Raising a lower bound with cutting planes, one fixed square at a time: one C–N σ bond and one lone pair of methylhydrazine with its C–N2 bond stretched to 1.85 Å

Methylhydrazine (CH₆N₂, SMILES CNN, with its heavy atoms numbered from the left), with its C–N2 bond stretched from 1.45 to 1.85 Å. We keep 4 electrons in 3 localized RHF/cc-pVDZ orbitals, and freeze the other 22. Filled in the mean field: 1 = sp(N2), 2 = σ(C–N2). Empty: 3 = σ*(C–N2).

Let a_p and b_p remove an up and a down electron from orbital p, and E_pq = a_p†a_q + b_p†b_q. Then H = Σ h_pq E_pq + ½ Σ (pq|rs) (E_pq E_rs − δ_qr E_ps) is defined by these rounded integrals, with h_pq = h_qp and (pq|rs) = (qp|rs) = (rs|pq). Any others are set to zero. That can drop small repulsion integrals, apart from their mean field, which we add to h. With that and the rounding, this H is only a model of the active space. Energies are in millihartree.
h11 = −2174, h22 = −2075, h33 = −1539, h12 = −166, h13 = 55, h23 = 341
(11|11) = 754, (11|22) = 473, (11|33) = 465, (22|22) = 600, (22|33) = 559, (33|33) = 572
(12|12) = 31, (13|13) = 31, (23|23) = 170
(11|12) = 26, (11|13) = −5, (11|23) = −159, (22|12) = 28, (22|13) = −30, (22|23) = −51, (33|12) = 20, (33|13) = −24, (33|23) = −20
(12|13) = −28, (12|23) = −10

E₀ is the lowest energy of this finite-basis H for 4 electrons with total spin 0. ⟨H⟩ is linear in the moments γ_pq = ⟨E_pq⟩ and Γ(pq|rs) = ⟨E_pq E_rs⟩ − δ_qr γ_ps, the spin-free one- and two-electron reduced density matrices (RDMs). As H is real, we can take the state to be real, with γ_pq = γ_qp and Γ(pq|rs) = Γ(rs|pq) = Γ(qp|sr). Minimizing ⟨H⟩ over all values of the moments that meet a chosen set of necessary conditions is a semidefinite program, and gives a lower bound (the variational 2-RDM method, or bootstrap).

Our operators are the excitations E_pq, the triplet excitations M_pq = √6 b_p†a_q, the singlet pairs S_pq = b_q a_p + b_p a_q, the triplet pairs T_pq = √6 a_q a_p, the hole pairs S† and T†, and c_p = √2 a_p and c†. The square roots only clear fractions. Averaging a state over all directions of its spin leaves γ and Γ unchanged, so we always do so, for trial states too. Then γ and Γ determine the averages of our operators' products. Normal ordering gives
⟨E_pq†E_rs⟩ = δ_pr γ_qs + Γ(qp|rs)
⟨M_pq†M_rs⟩ = 3δ_pr γ_qs − Γ(qp|rs) − 2Γ(qs|rp)
⟨S_pq†S_rs⟩ = Γ(pr|qs) + Γ(ps|qr)
⟨T_pq†T_rs⟩ = Γ(pr|qs) − Γ(ps|qr)
⟨c_p†c_q⟩ = γ_pq
For holes, replace γ_pq by 2δ_pq − γ_pq, and add 2δ_pq w_rs + 2δ_rs w_pq − δ_ps w_rq − δ_rq w_ps to each Γ(pq|rs), where w = δ − γ.

The N-representability conditions that we impose are:
- Sum rules, two for the number of electrons and one for the total spin: R = Σ γ_pp − 4, R_pq = Σ_r Γ(pq|rr) − 3γ_pq and V_pq = Σ_r Γ(pr|rq) are zero.
- Box bounds: 0 ≤ γ_pp ≤ 2, 0 ≤ Γ(pp|qq) ≤ 4, and any other γ is within ±1 and Γ within ±2.
- ⟨A†A⟩ ≥ 0 for each single operator A above.
- The square O†O has ⟨O†O⟩ ≥ 0 for every real combination O of the operators in a chosen basis, so that their moment matrix ⟨A†B⟩ is positive semidefinite. It has a block for each type of operator, and the constant 1 counts as type E. Complete blocks give the P (S, T), Q (S†, T†) and G (E, M) conditions. With only two holes, Q alone would already be exact.

This H is small enough to diagonalize, so we do that first. To make a trial state, we take the main kets of the exact lowest state, and optimize and round their amplitudes. This trial state, which we don't normalize, gives an upper bound. In its kets, pq creates the singlet pair a_p†b_q† + a_q†b_p†, and pp creates a_p†b_p†.
ψ = 100|11 22⟩ − 17|11 33⟩ − 3|22 33⟩ − 2|12 33⟩
Its energy is U ≈ −5343.037, and its correlation energy, counted from its first ket, is 29. The orbitals hold 2.00, 1.94 and 0.06 electrons. By the gap we mean U minus the lower bound, and by a gain or loss a rise or fall of the lower bound. We also solve with complete blocks beforehand, and use that bound and E₀ to judge our progress and decide when to stop.

We start with an empty basis. The bound is then −6942.

Instead of enlarging the basis, we now add cutting planes: single conditions ⟨O†O⟩ ≥ 0, in which O has up to 4 terms with fixed coefficients. The problem is then a linear program. The most violated cut on a few operators is the lowest eigenvector of their moment matrix at the minimizer. We also try 1 − θ times that matrix plus θ times the trial state's, which favours an O that nearly annihilates ψ. The eigenvectors are scaled and rounded to integers.

If the square averages to −v at the minimizer and to s in ψ, then moving the minimizer a fraction v/(v + s) of the way to ψ satisfies the cut. So its gain has the ceiling gap × v/(v + s). At each step we search all the operators, in the basis or not, for small sets that give a violated cut, and shortlist up to ten by cheap estimates that use ψ. We make their cuts for θ = 0, 0.5, 0.8 and 0.95, and discard any that the minimizer satisfies. We try the rest by solving again, and keep the best. Those that we show or work through are picked afterwards: the winner, and a random sample that favours cuts from the same set. Choices are made before rounding, and ties or very near ties are broken arbitrarily. Gains, losses and computed bounds follow from the rounded gaps, so a very small gain or loss shows as zero. Moments, matrix entries, weights and other diagnostics are each rounded from unrounded values, so they can disagree in the last digits, or show as zero when small. Numbers are computed in floating point unless they are called proved. Proved bounds are rounded outwards, and the windows between them come from the printed numbers, as do percentages. By the minimizer we mean the optimal moments, taken near their analytic centre if they aren't unique.

Steps 1 to 5, showing only what we keep:
step | gap | θ | O | ⟨O†O⟩ | in ψ | ceiling | gain
1 | 1599 | 0 | M11 + M23 | −12 | 0.2 | 1573 | 544
2 | 1055 | 0 | S11† + S12† + S22† − S23† | −36 | 0.1 | 1052 | 307
3 | 748 | 0.8 | 3 E23 + E32 | −10 | 0.5 | 712 | 283
4 | 465 | 0 | M12 + M21 + M23 − M33 | −52 | 0.3 | 462 | 118
5 | 347 | 0.95 | 2 c1† + c2† | −4.0 | 0.04 | 344 | 145

The dual solution is a certificate: it writes ⟨H⟩ as the bound plus nonnegative terms, such as weighted squares. A term's slack is its value in ψ, so the slacks add up to the gap and show where the bound, or ψ, falls short. In a tight certificate, an operator's square can therefore have a large weight only if the operator nearly annihilates ψ. A certificate's split into squares isn't unique, so squares that we quote in different places can come from different splits.

Step 6. The gap is 202.3. We try 11 cuts, and show 6.
Terms with most slack, taking at most one from each block: 38(2 − Γ(13|33)) has 75; 31(2 + Γ(13|13)) has 60.
The minimizer has Γ(13|33) = 2 (0.00 in ψ; coefficient −48 in ⟨H⟩, counting every term with this moment). For A = E13 and B = E33,
⟨A†A⟩ = γ33 + Γ(13|31) = 0
⟨A†B⟩ = Γ(13|33) = 2, ⟨B†B⟩ = γ33 + Γ(33|33) = 0
In ψ, these entries are 0.003; 0, 0.12.
θ | O | ⟨O†O⟩ | in ψ | ceiling | gain
0 | A − B | −4.0 | 0.12 | 196 | 74.1
0.95 | 2A − B | −8.0 | 0.13 | 199 | 76.0
0.95 | 6 E13 − 4 E33 + E31 | −139 | 3.2 | 198 | 85.5
0.8 | M13 + M33 | −12 | <0.1 | 202 | 76.0
0 | S11 − S23 + S33 | −20 | 3.9 | 169 | 31.2
0.5 | S13 − S33 | −8.0 | 0.18 | 198 | 76.0
We keep the square of 6 E13 − 4 E33 + E31. Since E13 puts an electron into the nearly full sp(N2), it nearly annihilates ψ, and its square averages to only 0.0025 there.

Step 7. The gap is 116.8. We try 16 cuts, and show 6.
The minimizer has Γ(13|13) = −2 (−0.06 in ψ; coefficient 31 in ⟨H⟩). For A = S11† and B = S33†,
⟨A†A⟩ = 4 − 4γ11 + 2Γ(11|11) = 0
⟨A†B⟩ = 2Γ(13|13) = −4, ⟨B†B⟩ = 4 − 4γ33 + 2Γ(33|33) = 4
In ψ, these entries are 0.003; −0.116, 3.88.
θ | O | ⟨O†O⟩ | in ψ | ceiling | gain
0 | 2A + B | −12 | 3.4 | 91 | 34.3
0.8 | 4A + B | −28 | 3.0 | 105 | 40.0
0.95 | 10A + B | −76 | 1.9 | 114 | 43.4
0.8 | M12 + M21 − M22 + M23 | −64 | 0.3 | 116 | 10.7
0.8 | 4 M13 − M31 | −42 | 4.5 | 105 | 40.0
0.95 | 8 S33 + S11 | −60 | 10 | 100 | 7.1
We keep the square of 10 S11† + S33†. Since S11† puts an electron into the nearly full sp(N2), it nearly annihilates ψ, and its square averages to only 0.0035 there.

Step 8. The gap is 73.4. We try 5 cuts, and show 4.
Terms with most slack: 8.0(2 − Γ(23|33)) has 16; the square of E23 + 0.33 E32 with weight 255 has 13; 5.3(2 − Γ(12|13)) has 11.
The minimizer has Γ(23|33) = 2 (0.00 in ψ; coefficient −40 in ⟨H⟩). For A = M23 and B = M33,
⟨A†A⟩ = 3γ33 − 2Γ(22|33) − Γ(23|32) = 0
⟨A†B⟩ = −3Γ(23|33) = −6, ⟨B†B⟩ = 3γ33 − 3Γ(33|33) = 0
In ψ, these entries are 0.17; 0, 0.
θ | O | ⟨O†O⟩ | in ψ | ceiling | gain
0 | A + B | −12 | 0.2 | 72 | 18.7
0.5 | E23 − E33 | −4.0 | 0.18 | 70 | 18.4
0 | M12 + M21 − M22 + M23 | −64 | 0.3 | 73 | 10.7
0.5 | S23 − S33 | −8.0 | 0.12 | 72 | 18.7
We keep the square of M23 + M33.

Step 9. The gap is 54.7. We try 9 cuts, and show 5.
The minimizer has Γ(12|22) = −2 (0.00 in ψ; coefficient 56 in ⟨H⟩) and Γ(11|12) = 2 (0.01 in ψ; coefficient 52 in ⟨H⟩). For A = S11†, B = S12† and C = S22†,
⟨A†A⟩ = 4 − 4γ11 + 2Γ(11|11) = 0
⟨A†B⟩ = −2γ12 + 2Γ(11|12) = 4, ⟨B†B⟩ = 2 − γ11 − γ22 + Γ(11|22) + Γ(12|21) = 0
⟨A†C⟩ = 2Γ(12|12) = 4, ⟨B†C⟩ = −2γ12 + 2Γ(12|22) = −4, ⟨C†C⟩ = 4 − 4γ22 + 2Γ(22|22) = 0
In ψ, these entries are 0.00; 0.00, 0.00; 0.02, −0.01, 0.11.
θ | O | ⟨O†O⟩ | in ψ | ceiling | gain
0 | A − B − C | −24 | 0.1 | 54 | 10.3
0.95 | M11 + M12 + M21 − M22 | −60 | 0.1 | 55 | 8.3
0.95 | M12 + M21 − M22 | −36 | 0.1 | 55 | 10.0
0.8 | S11† − S23† | −8.0 | <0.01 | 55 | 8.0
0.8 | S12† + S22† | −8.0 | 0.09 | 54 | 8.0
We keep the square of S11† − S12† − S22†.

Step 10. The gap is 44.4. We try 10 cuts, and show 5.
Terms with most slack: the square of E23 + 0.33 E32 with weight 255 has 13; the square of M11 + M23 with weight 54 has 9; 2.9(2 − Γ(12|13)) has 6.
The minimizer has Γ(11|12) = −1.67 (0.01 in ψ; coefficient 52 in ⟨H⟩) and Γ(12|12) = 2 (0.01 in ψ; coefficient 31 in ⟨H⟩). For A = M11, B = M12 and C = M21,
⟨A†A⟩ = 3γ11 − 3Γ(11|11) = 0
⟨A†B⟩ = 3γ12 − 3Γ(11|12) = 5, ⟨B†B⟩ = 3γ22 − 2Γ(11|22) − Γ(12|21) = 0
⟨A†C⟩ = −3Γ(11|12) = 5, ⟨B†C⟩ = −3Γ(12|12) = −6, ⟨C†C⟩ = 3γ11 − 2Γ(11|22) − Γ(12|21) = 0
In ψ, these entries are 0.00; 0.003, 0.005; −0.02, −0.03, 0.17.
θ | O | ⟨O†O⟩ | in ψ | ceiling | gain
0 | A − B − C | −32 | 0.1 | 44 | 1.1
0 | E13 − E21 | −4.0 | 0.06 | 44 | 5.7
0.5 | 2 M12 + M31 | −18 | 5.8 | 34 | 4.3
0.5 | M13 + M21 | −12 | 0.2 | 44 | 5.7
0 | S11† − S23† | −8.0 | <0.01 | 44 | 5.7
We keep the square of E13 − E21.

Step 11. The gap is 38.7. We try 11 cuts, and show 5.
The minimizer has Γ(13|32) = 2 (−0.01 in ψ; coefficient 0 in ⟨H⟩) and Γ(12|12) = 2 (0.01 in ψ; coefficient 31 in ⟨H⟩). For A = M12, B = M21 and C = M33,
⟨A†A⟩ = 3γ22 − 2Γ(11|22) − Γ(12|21) = 0
⟨A†B⟩ = −3Γ(12|12) = −6, ⟨B†B⟩ = 3γ11 − 2Γ(11|22) − Γ(12|21) = 0
⟨A†C⟩ = −Γ(12|33) − 2Γ(13|32) = −6, ⟨B†C⟩ = −Γ(12|33) − 2Γ(13|32) = −6, ⟨C†C⟩ = 3γ33 − 3Γ(33|33) = 0
In ψ, these entries are 0.01; −0.03, 0.17; 0, 0, 0.
θ | O | ⟨O†O⟩ | in ψ | ceiling | gain
0 | A + B + C | −36 | 0.1 | 39 | 1.5
0.8 | E12 − E23 | −4.0 | 0.06 | 38 | 2.0
0.8 | 8 E13 + E22 | −28 | 4.0 | 34 | 4.7
0.8 | S13† − S22† | −8.0 | 0.11 | 38 | 2.0
0.95 | 2 S13† − 2 S23† − S22† | −48 | 0.1 | 39 | 2.0
We keep the square of 8 E13 + E22.

Step 12. The gap is 34.0. We try 12 cuts, and show 6.
The minimizer has Γ(13|32) = 2 (−0.01 in ψ; coefficient 0 in ⟨H⟩) and Γ(12|33) = 2 (0.02 in ψ; coefficient 40 in ⟨H⟩). For A = M12 and B = M33,
⟨A†A⟩ = 3γ22 − 2Γ(11|22) − Γ(12|21) = 0
⟨A†B⟩ = −Γ(12|33) − 2Γ(13|32) = −6, ⟨B†B⟩ = 3γ33 − 3Γ(33|33) = 0
In ψ, these entries are 0.01; 0, 0.
θ | O | ⟨O†O⟩ | in ψ | ceiling | gain
0 | A + B | −12 | <0.1 | 34 | 1.8
0.95 | M12 + M21 + M33 | −36 | 0.1 | 34 | 1.5
0.95 | S13 − S23 | −8.0 | 0.04 | 34 | 1.8
0.5 | S11† + S13† − S22† | −16 | 0.1 | 34 | 1.7
0 | S13† − S22† − S23† | −16 | 0.1 | 34 | 1.3
0.5 | S13† − S23† | −8.0 | 0 | 34 | 1.8
We keep the square of M12 + M33.

Step 13. The gap is 32.2. We try 10 cuts, and show 7.
Terms with most slack: the square of E23 + 0.33 E32 with weight 255 has 13; the square of M11 + M23 with weight 54 has 9.
The minimizer has Γ(13|13) = −0.10 (−0.06 in ψ; coefficient 31 in ⟨H⟩). For A = S11† and B = S33†,
⟨A†A⟩ = 4 − 4γ11 + 2Γ(11|11) = 0
⟨A†B⟩ = 2Γ(13|13) = −0.20, ⟨B†B⟩ = 4 − 4γ33 + 2Γ(33|33) = 4
In ψ, these entries are 0.00349; −0.1164, 3.88.
θ | O | ⟨O†O⟩ | in ψ | ceiling | gain
0 | 17A + B | −2.8 | 0.93 | 24.2 | 0.9
0.5 | 21A + B | −4.4 | 0.53 | 28.7 | 1.2
0.8 | 26A + B | −6.4 | 0.19 | 31 | 1.4
0.95 | 30A + B | −8.0 | 0.04 | 32 | 1.5
0.95 | E12 − E23 | −4.0 | 0.06 | 32 | 0.2
0.95 | 2 M12 + 2 M23 − M21 | −72 | 1.0 | 32 | 0.2
0.8 | S13† − S22† | −8.0 | 0.11 | 32 | 0.2
We keep the square of 30 S11† + S33†. To see why S11† and S33† go together, note that S11†|22 33⟩ = S33†|11 22⟩. These kets have amplitudes −3 and 100 in ψ, so they cancel in S11† + 0.03 S33†. Its square averages to 0 in ψ, against 0.0035 for S11† alone.

Step 14. The gap is 30.7. We try 7 cuts, and show 4.
The minimizer has Γ(12|32) = 2 (0.00 in ψ; coefficient −20 in ⟨H⟩). For A = E12 and B = E23,
⟨A†A⟩ = γ22 + Γ(12|21) = 0
⟨A†B⟩ = Γ(12|32) = 2, ⟨B†B⟩ = γ33 + Γ(23|32) = 0
In ψ, these entries are 0.00; 0, 0.06.
θ | O | ⟨O†O⟩ | in ψ | ceiling | gain
0 | A − B | −4.0 | 0.06 | 30 | 0.3
0.8 | M12 + M23 | −12 | 0.2 | 30 | 0.3
0.8 | M13 − M22 | −6.0 | 0.01 | 31 | 0.3
0.95 | S13† − S22† | −8.0 | 0.11 | 30 | 0.3
We keep the square of E12 − E23.

Step 15. The gap is 30.4. We try 17 cuts, and show 6.
The minimizer has γ33 = 0 (0.06 in ψ) and Γ(13|33) = 0.05 (0.00 in ψ; coefficient −48 in ⟨H⟩). For A = M13 and B = M33,
⟨A†A⟩ = 3γ33 − 2Γ(11|33) − Γ(13|31) = 0
⟨A†B⟩ = −3Γ(13|33) = −0.14, ⟨B†B⟩ = 3γ33 − 3Γ(33|33) = 0
In ψ, these entries are 0.008; 0, 0.
θ | O | ⟨O†O⟩ | in ψ | ceiling | gain
0 | A + B | −0.28 | 0.008 | 30 | 0.9
0.95 | 2B + A | −0.56 | 0.008 | 30 | 0.9
0 | 11 E13 − 9 E33 + E22 | −11 | 14 | 13.4 | 0.7
0 | 5 M23 − M32 | −4.0 | 0.19 | 29.0 | 0.7
0.95 | 6 S33 − S13 + S22 | −5.1 | 0.30 | 28.7 | 0.2
0.95 | 6 S33 + S22 | −4.0 | 0.24 | 28.7 | 0.6
We keep the square of 2 M33 + M13.

Step 16. The gap is 29.49. We try 10 cuts, and show 6.
The minimizer has Γ(11|12) = 1.16 (0.01 in ψ; coefficient 52 in ⟨H⟩). For A = M11 and B = M21,
⟨A†A⟩ = 3γ11 − 3Γ(11|11) = 0
⟨A†B⟩ = −3Γ(11|12) = −3.48, ⟨B†B⟩ = 3γ11 − 2Γ(11|22) − Γ(12|21) = 0
In ψ, these entries are 0.00; −0.02, 0.17.
θ | O | ⟨O†O⟩ | in ψ | ceiling | gain
0 | A + B | −7.0 | 0.13 | 29.0 | 0.47
0.95 | 2A + B | −14 | 0.1 | 29.3 | 0.47
0.5 | M11 + M12 | −6.9 | 0.01 | 29.4 | 0.46
0.95 | M11 + M21 − M33 | −13 | 0.1 | 29.3 | 0.47
0 | M12 − M21 | −8.3 | 0.23 | 28.7 | 0.47
0 | S11† + S22† | −5.5 | 0.16 | 28.7 | 0.47
We keep the square of M11 + M21.

Steps 17 to 25, showing only what we keep:
step | gap | θ | O | ⟨O†O⟩ | in ψ | ceiling | gain
17 | 29.02 | 0 | 5 M23 − M32 | −4.0 | 0.19 | 27.7 | 3.65
18 | 25.37 | 0 | S12† − S13† | −0.25 | 0.002 | 25.2 | 18.94
19 | 6.43 | 0.95 | 6 E23 + E32 | −0.40 | 0.029 | 6.0 | 0.63
20 | 5.80 | 0.95 | 25 S23† + S22† | −3.1 | 0.11 | 5.6 | 0.24
21 | 5.56 | 0 | 3 T23 − T13 | −0.039 | 0.10 | 1.56 | 0.27
22 | 5.29 | 0.5 | 19 S11† + S33† | −1.3 | 0.72 | 3.4 | 0.38
23 | 4.91 | 0.95 | 2 S23† − S11† | −0.32 | 0.003 | 4.9 | 0.19
24 | 4.72 | 0.95 | 3 S11† + 3 S13† − 2 S12† − S22† | −1.5 | 0.01 | 4.7 | 0.15
25 | 4.57 | 0 | 11 M23 − 2 M32 | −0.19 | 0.38 | 1.52 | 0.17

With 25 cuts, the bound is −5347.44 and the gap is 4.40. We stop here to keep the program small. These are the cuts' weights in the final certificate, and what each is now worth:
step | gain when added | weight now | loss if removed now
1 | 544 | 0 | 0.00
2 | 307 | 12 | 282.7
3 | 283 | 0 | 0.00
4 | 118 | 2.8 | 103.8
5 | 145 | 4.0 | 4.91
6 | 85.5 | 0 | 0.00
7 | 43.4 | 0 | 0.00
8 | 18.7 | 0 | 0.00
9 | 10.3 | 0 | 0.00
10 | 5.7 | 0 | 0.00
11 | 4.7 | 0 | 0.00
12 | 1.8 | 0 | 0.00
13 | 1.5 | 0.057 | 0.13
14 | 0.3 | 0.86 | 1.24
15 | 0.9 | 2.9 | 2.94
16 | 0.47 | 0.12 | 0.84
17 | 3.65 | 1.9 | 0.65
18 | 18.94 | 79 | 17.88
19 | 0.63 | 0 | 0.00
20 | 0.24 | 0.043 | 0.18
21 | 0.27 | 7.4 | 0.56
22 | 0.38 | 0.32 | 0.41
23 | 0.19 | 0.84 | 0.30
24 | 0.15 | 0.10 | 0.17
25 | 0.17 | 0.86 | 0.17
Putting the cuts' terms into the basis instead (25 more operators), so that the solver can choose the coefficients, leaves a gap of 0.173.

For comparison, we can always take the most violated cut that we find, with θ = 0. To offset the factors √6, we divide the violations in blocks M, T and T† by 3 before comparing them. That gives these cuts and gaps: S12† − S13† + S22† → 1527; 2 S11† + 2 S22† + S13† + S33† → 1325; S11† + S12† − S23† → 1155; S11† − S13† − S22† − S23† → 1096; S11† + S13† + S23† → 998; S12 − S13 + S23 + S33 → 860; S11† + S12† − S13† − S33† → 626; 2 S12† − 2 S22† + S23† − S33† → 547; S11† − S22† + S23† → 355; 2 S33 − S11 + S12 + S13 → 306. After as many cuts, the search above had 38.7.

Completing every block, which gives all of P, Q and G, would leave a gap of 0.173. Adding the T1 and T2 conditions as well, ⟨O†O + OO†⟩ ≥ 0 for every cubic O, would leave 0.173.

For a proof in whole numbers, we take the conditions that we chose, and leave out operators or split blocks wherever that loses little. We then search for whole numbers near their sum-of-squares certificate for 400⟨H⟩, by lattice reduction and simulated annealing, having found nothing good enough for 2⟨H⟩, 4⟨H⟩, 10⟨H⟩, 20⟨H⟩, 40⟨H⟩ or 100⟨H⟩.

Single squares, with |O|² = O†O: 343|E12 − E23|² + 819|5 M23 − M32|² + 1135|M12 + M21 + M23 − M33|² + 1141|2 M33 + M13|² + 43|M11 + M21|² + 329|11 M23 − 2 M32|² + 103580|S23†|² + 8927|S12†|² + 31445|S12† − S13†|² + 4922|S11† + S12† + S22† − S23†|² + 23|30 S11† + S33†|² + 126|19 S11† + S33†|² + 339|2 S23† − S11†|² + 17|25 S23† + S22†|² + 42|3 S11† + 3 S13† − 2 S12† − S22†|² + 2885|3 T23 − T13|² + 1948|2 c1† + c2†|²
Sum rules: −353706 R + 48870 R11 + 28768 R12 − 9620 R13 + 99539 R22 − 63806 R23 + 104704 R33 − 41591 V11 − 26390 V12 + 4112 V13 + 10499 V22 + 40994 V23 + 26194 V33
Subtract the averages of all these from 400⟨H⟩. For example, these coefficients of 400⟨H⟩ split as follows:
γ12: −132800 = −46496 (single squares) − 86304 (sum rules)
Γ(11|12): 20800 = 18422 (single squares) + 2378 (sum rules)
Γ(12|12): 12400 = 12374 (single squares) + 26 (remainder)
Γ(12|21): 12400 = 43492 (single squares) − 31092 (sum rules)
Γ(12|22): 22400 = 20024 (single squares) + 2378 (sum rules) − 2 (remainder)
Γ(12|33): 16000 = −12770 (single squares) + 28768 (sum rules) + 2 (remainder)
Γ(13|13): 12400 = 12336 (single squares) + 64 (remainder)
Γ(13|31): 12400 = 27797 (single squares) − 15397 (sum rules)
Γ(23|23): 68000 = 67998 (single squares) + 2 (remainder)
Γ(23|32): 68000 = 31307 (single squares) + 36693 (sum rules)
The remainder is −2137660 − 570γ11 − 2γ13 − 13γ22 − 4Γ(11|13) − 45Γ(11|22) + 26Γ(12|12) − 2Γ(12|22) + 2Γ(12|23) + 2Γ(12|33) + 64Γ(13|13) + 4Γ(13|22) + 17Γ(22|33) + 2Γ(23|23) + 2Γ(23|33) + 301Γ(33|33), which by the box bounds is at least −2139224.
So E₀ ≥ −2139224/400. The computed bound was −5347.44, so this shorter proof gives up 0.62.

With the trial state, we have proved −5348.06 ≤ E₀ ≤ −5343.03, a window of 5.03, or 17% of ψ's correlation energy. Our earlier diagonalization gave E₀ ≈ −5343.21, so the lower bound is off by 4.85 and the upper by 0.18.